A parabolic quantum dot with Rashba coupling in a magnetic field

An electron in the continuum plane has H = ½π² + 18r² + (σ_xπ_y − σ_yπ_x), with π = p + 1.75(−y, x) for a field B = 3.5, Pauli matrices σ and ħ = m = e = 1. Enclose E, the second level with J = L_z + σ_z/2 = −3/2.

Bounds, including intermediate ones, are rounded outwards (lower ones down, upper ones up). Relative gaps and percentages come from the printed numbers.

The Fock–Darwin frequencies are Ω = √(36 + 3.0625) = 6.25 and Ω ± B/2 = 8 and 4.5. With n₊ and n₋ circular quanta, L_z = n₊ − n₋ and the energy is 6.25 + 8n₊ + 4.5n₋. The coupling raises n₊ while turning ↑ to ↓, with the squared element (1·8)²(n₊ + 1)/6.25 = 10.24(n₊ + 1), and raises n₋ while turning ↓ to ↑, with 3.24(n₋ + 1). The sector is a chain with energies aᵢ and bonds bᵢ from i to i + 1:
i | n₊, n₋, spin | aᵢ | bᵢ²
0 | 0, 1, ↓ | 10.75 | 6.48
1 | 0, 2, ↑ | 15.25 | 10.24
2 | 1, 2, ↓ | 23.25 | 9.72
3 | 1, 3, ↑ | 27.75 | 20.48
4 | 2, 3, ↓ | 35.75 | 12.96
5 | 2, 4, ↑ | 40.25 | 30.72
6 | 3, 4, ↓ | 48.25 | 16.2
7 | 3, 5, ↑ | 52.75 | 40.96

Cutting the chain gives upper bounds. For lower bounds, Cauchy–Schwarz trades each bond b of the tail for shifts −w and −b²/w of its two sites. If the tail then stays above ε, there are at most as many levels below ε as negative pivots dᵢ = aᵢ − ε − bᵢ²/dᵢ₊₁.

Keep 3 sites, with w alternating between 0.88 and 1.1 from b₂ on. Site 3 becomes 27.75 − 1.1 − 9.72/0.88 ≥ 15.60, and site 4 becomes 35.75 − 0.88 − 20.48/1.1 ≥ 16.25. Every two sites these rise by 8.8 and 3.2. At ε = 15.25:
  d₂ = 8 − 0.88 ≈ 7.12
  d₁ = 0 − 10.24/7.12 ≈ −1.4382
  d₀ = −4.5 + 6.48/1.4382 ≈ 0.0056
With one negative pivot, E ≥ 15.25. The plain cut at ε = 15.36 has
  d₂ = 7.89
  d₁ = −0.11 − 10.24/7.89 ≈ −1.40785
  d₀ = −4.61 + 6.48/1.40785 ≈ −0.0072
With two negative pivots, E ≤ 15.36.

Keep 6 sites, with w alternating between 0.95 and 0.45 from b₅ on. Site 6 becomes 48.25 − 0.45 − 30.72/0.95 ≥ 15.463157, and site 7 becomes 52.75 − 0.95 − 16.2/0.45 ≥ 15.800000. Every two sites these rise by 1.7 and 5.3. At ε = 15.255474:
  d₅ = 24.994526 − 0.95 ≈ 24.04453
  d₄ = 20.494526 − 12.96/24.04453 ≈ 19.955526
  d₃ = 12.494526 − 20.48/19.955526 ≈ 11.4682439
  d₂ = 7.994526 − 9.72/11.4682439 ≈ 7.14696816
  d₁ = −0.005474 − 10.24/7.14696816 ≈ −1.438249377
  d₀ = −4.505474 + 6.48/1.438249377 ≈ 0.0000034
With one negative pivot, E ≥ 15.255474. The plain cut at ε = 15.255485 has
  d₅ = 24.994515
  d₄ = 20.494515 − 12.96/24.994515 ≈ 19.976001238
  d₃ = 12.494515 − 20.48/19.976001238 ≈ 11.4692847872
  d₂ = 7.994515 − 9.72/11.4692847872 ≈ 7.14703408202
  d₁ = −0.005485 − 10.24/7.14703408202 ≈ −1.4382471615
  d₀ = −4.505485 + 6.48/1.4382471615 ≈ −0.00000070
With two negative pivots, E ≤ 15.255485.

In exact arithmetic, with gaps relative to the oscillator energy 6.25:
sites | first w | lower | upper | relative gap | seconds
2 | 1.5 | 15.2 | 16.4 | 0.19 | 0.04
3 | 0.88 | 15.25 | 15.36 | 0.018 | 0.04
4 | 1.1 | 15.2547 | 15.2646 | 0.0016 | 0.04
5 | 0.54 | 15.25547 | 15.25574 | 4.3e-5 | 0.04
6 | 0.95 | 15.255474 | 15.255485 | 1.8e-6 | 0.04
8 | 0.91 | 15.2554747673 | 15.2554747709 | 5.8e-10 | 0.05

The eigenstate's weights on sites 0 to 5 are about 0.2079, 0.6513, 0.1305, 0.0097, 5.0e-4 and 1.1e-5 (uncertified). They give ⟨σ_z⟩ ≈ 0.322. Second-order perturbation theory from site 1 gives 15.25 + 6.48/4.5 − 10.24/8 ≈ 15.410, which is above the best upper bound by 2.5% of 6.25.

The lowest level at six values of J:
J | without the coupling | lower | upper
3/2 | 14.25 | 12.16799 | 12.16800
1/2 | 6.25 | 5.09890 | 5.09891
−1/2 | 6.25 | 5.51924 | 5.51925
−3/2 | 10.75 | 9.45858 | 9.45859
−5/2 | 15.25 | 13.48545 | 13.48546
−7/2 | 19.75 | 17.56815 | 17.56816
Of these, J = 1/2 is the lowest. Any other J has n₊ ≥ 2 or n₋ ≥ 4, so its quanta carry at least 16. Completing squares with a share 0.3 of that energy absorbs the coupling, and leaves at least 6.25 + 0.7·16 + min(−1.28/0.3, −0.72/0.3) ≥ 13.183, so J = 1/2 is the ground state.